Cluster expansion of a lattice gas on the lattice of A15 chains: how to share the energy among clusters

The infinite lattice of A15 chains has sites (0,2,−1), (2,−1,0), (2,1,0), (0,2,1), (−1,0,2), (1,0,2), repeated with periods (4,0,0), (0,4,0) and (0,0,4), with metric R² = x² + y² + z². Each site has an occupation n = 0 or 1, and H = Σ V nᵢnⱼ + Σ W nᵢnⱼnₖ − Σ μ nᵢ, counting each pair once, with couplings labelled by symmetry class. W₁ acts on every image of the triangle (2,−1,0), (2,1,0), (1,0,2) (4 per site). W₂ acts on every image of the equilateral triangle (2,1,0), (0,2,1), (1,0,2) (4/3 per site).

class | R² | example | pairs per site
1 | 4 | (2,−1,0) to (2,1,0) | 1
2 | 6 | (2,1,0) to (0,2,1) | 4
3 | 14 | (−2,1,0) to (1,0,2) | 8

Bound the ground-state energy per site, E₀, for (V₁, V₂, V₃, W₁, W₂, μ) = (5, 3, 1, −1, −1, 3), (5, 1, 2, −1, −1, 12) and (5, 3, 1, −2, 1, 30).

Lower bounds given as decimals are rounded down. Gaps come from the printed bounds.

With spatial averages θ = ⟨n⟩, P = ⟨nᵢnⱼ⟩ and T = ⟨nᵢnⱼnₖ⟩, the energy per site is E = V₁P₁ + 4V₂P₂ + 8V₃P₃ + 4W₁T₁ + (4/3)W₂T₂ − μθ. If a cluster's energy ε averages to E over its symmetry images, then E₀ ≥ min ε. Equal shares divide each coefficient by the number of such terms in the cluster. Optimized shares, from a linear program, move weight between terms that are congruent under the lattice's symmetries. Consistent marginals also allow differences of congruent products that are not in H, which average to zero too. Every bound is checked exactly on all states. The clusters need not be nested, and a site's letter also stands for its value.

sites | cluster | terms in θ, P₁, P₂, P₃, T₁, T₂ | states up to symmetry
6 | a (2,−1,0), b (2,1,0), c (0,−2,1), d (4,2,1), e (1,0,2), f (3,0,2) | 6, 2, 8, 4, 4, 2 | 24
8 | a (2,−1,0), b (2,1,0), c (0,−2,1), d (4,−2,1), e (0,2,1), f (4,2,1), g (1,0,2), k (3,0,2) | 8, 2, 12, 8, 4, 4 | 51
12 | a (−1,0,−2), b (1,0,−2), c (0,−2,−1), d (0,2,−1), e (−2,−1,0), f (2,−1,0), g (−2,1,0), k (2,1,0), l (0,−2,1), m (0,2,1), o (−1,0,2), p (1,0,2) | 12, 6, 24, 24, 12, 8 | 220
13 | a (1,0,−2), b (3,0,−2), c (0,2,−1), d (4,2,−1), e (2,−3,0), f (2,−1,0), g (2,1,0), k (2,3,0), l (2,5,0), m (0,2,1), o (4,2,1), p (1,0,2), r (3,0,2) | 13, 8, 20, 24, 16, 4 | 1256

The 6-site cluster can be checked by hand. The table below lists its states up to symmetry, with their sums of the terms in θ, P₁, P₂, P₃, T₁, T₂, and their energies.
For (5, 3, 1, −1, −1, 3), equal shares for (θ, P₁, P₂, P₃, T₁, T₂) are (−1/2, 5/2, 3/2, 2, −1, −2/3), which gives ε₁ ≥ −1. Adding −(1/10)(a + b + e + f) + (1/5)(c + d), which averages to 0, gives ε₁′ ≥ −3/5.
For (5, 1, 2, −1, −1, 12), equal shares are (−2, 5/2, 1/2, 4, −1, −2/3), which gives ε₂ ≥ −31/6. Adding (1/15)(a + b + e + f) − (2/15)(c + d) − (7/60)(ac + bd + ce + df) + (17/15)(ae + bf) − (9/10)(af + be), which averages to 0, gives ε₂′ ≥ −64/15.
For (5, 3, 1, −2, 1, 30), equal shares are (−5, 5/2, 3/2, 2, −2, 2/3), which gives ε₃ ≥ −17. Adding −(13/12)(ac + bd + ce + df) + (7/6)(ae + bf) + (af + be), which averages to 0, gives ε₃′ ≥ −38/3.

abcdef | sums of its terms | 6ε₁ | 30ε₁′ | 6ε₂ | 60ε₂′ | 6ε₃ | 12ε₃′
000000 | 0, 0, 0, 0, 0, 0 | 0 | 0 | 0 | 0 | 0 | 0
000001 | 1, 0, 0, 0, 0, 0 | −3 | −18 | −12 | −116 | −30 | −60
000011 | 2, 1, 0, 0, 0, 0 | 9 | 39 | −9 | −82 | −45 | −90
000100 | 1, 0, 0, 0, 0, 0 | −3 | −9 | −12 | −128 | −30 | −60
000101 | 2, 0, 1, 0, 0, 0 | 3 | 18 | −21 | −221 | −51 | −115
000110 | 2, 0, 0, 1, 0, 0 | 6 | 33 | 0 | −4 | −48 | −96
000111 | 3, 1, 1, 1, 0, 0 | 27 | 135 | 6 | 53 | −54 | −121
001100 | 2, 0, 0, 0, 0, 0 | −6 | −18 | −24 | −256 | −60 | −120
001101 | 3, 0, 1, 1, 0, 0 | 12 | 69 | −9 | −109 | −69 | −151
001111 | 4, 1, 2, 2, 0, 0 | 45 | 231 | 21 | 188 | −63 | −152
010001 | 2, 0, 1, 0, 0, 0 | 3 | 9 | −21 | −134 | −51 | −88
010010 | 2, 0, 1, 0, 0, 0 | 3 | 9 | −21 | −256 | −51 | −90
010011 | 3, 1, 2, 0, 1, 0 | 18 | 81 | −21 | −184 | −69 | −112
010101 | 3, 0, 3, 0, 0, 1 | 14 | 70 | −31 | −256 | −59 | −130
010110 | 3, 0, 2, 1, 0, 0 | 21 | 105 | −6 | −121 | −60 | −121
010111 | 4, 1, 4, 1, 1, 1 | 41 | 202 | −7 | −66 | −65 | −130
011001 | 3, 0, 1, 2, 0, 0 | 24 | 120 | 15 | 218 | −57 | −100
011011 | 4, 1, 3, 2, 1, 0 | 48 | 237 | 18 | 191 | −66 | −119
011101 | 4, 0, 3, 2, 0, 1 | 35 | 181 | 5 | 96 | −65 | −142
011110 | 4, 0, 3, 2, 0, 0 | 39 | 201 | 9 | 14 | −69 | −152
011111 | 5, 1, 5, 3, 1, 1 | 71 | 358 | 32 | 309 | −62 | −137
110011 | 4, 2, 4, 0, 4, 0 | 30 | 138 | −30 | −256 | −102 | −152
110111 | 5, 2, 6, 2, 4, 1 | 65 | 319 | 8 | 102 | −86 | −146
111111 | 6, 2, 8, 4, 4, 2 | 100 | 500 | 46 | 460 | −70 | −140

For (5, 3, 1, −1, −1, 3), take particles only where z ≡ 1 mod 4 (6-site cell, space group P-4m2). Its moments (θ, P₁, P₂, P₃, T₁, T₂) are (1/6, 0, 0, 0, 0, 0), so E₀ ≤ −1/2. The table gives a lowest state of each cluster under equal shares, and its lower bounds. Gaps, in brackets, are relative to the ordering energy (a uniformly random configuration’s energy minus this one’s), 49/12 + 1/2 = 55/12. Consistent marginals gain nothing over optimized shares on these clusters. An entry “same” repeats the bound to its left.

sites | lowest state | equal | optimized
6 | 001100 | −1 (11%) | −3/5 (2.2%)
8 | 00111100 | −3/2 (22%) | −3/5 (2.2%)
12 | 000000001100 | −1/2 | same
13 | 0000100001100 | −9/13 (4.2%) | −1/2

So E₀ = −1/2. On 6 sites equal shares pick 001100, which, averaged over the cluster's symmetries, gives ⟨c⟩ = 1 but ⟨a⟩ = 0, although these are congruent.

For (5, 1, 2, −1, −1, 12), take particles only where y + z ≡ 1, 3 mod 8 (12-site cell, space group P4₂/mcm). Its moments are (1/3, 1/6, 1/6, 0, 1/6, 0), so E₀ ≤ −19/6. Gaps, in brackets, are relative to the ordering energy, −5/12 + 19/6 = 11/4. Consistent marginals gain nothing over optimized shares on these clusters.

sites | lowest state | equal | optimized
6 | 010101 | −31/6 (73%) | −64/15 (40%)
8 | 00111100 | −6 (103%) | −64/15 (40%)
12 | 000000001111 | −19/6 | same
13 | 0011101101100 | −4.987 (66%) | −19/5 (23%)

So E₀ = −19/6. On 6 sites equal shares pick 010101, which gives ⟨af⟩ = 0 but ⟨ac⟩ = 1/2.

For (5, 3, 1, −2, 1, 30), take vacancies only where y ≡ 1 mod 2 (6-site cell, space group P4₂/mmc). Its moments are (2/3, 2/3, 1/3, 1/3, 1/3, 0), so E₀ ≤ −38/3. Gaps, in brackets, are relative to the ordering energy, −115/12 + 38/3 = 37/12. Consistent marginals gain nothing over optimized shares on these clusters.

sites | lowest state | equal | optimized
6 | 110011 | −17 (141%) | −38/3
8 | 00111100 | −15 (76%) | −38/3
12 | 001111111100 | −38/3 | same
13 | 0011101111100 | −13.829 (38%) | −38/3

So E₀ = −38/3. On 6 sites equal shares pick 110011, which gives ⟨ae⟩ = 1 but ⟨ac⟩ = 0.

The linear programs for the two largest clusters took 0.08 s on 12 sites and 0.6 s on 13 sites.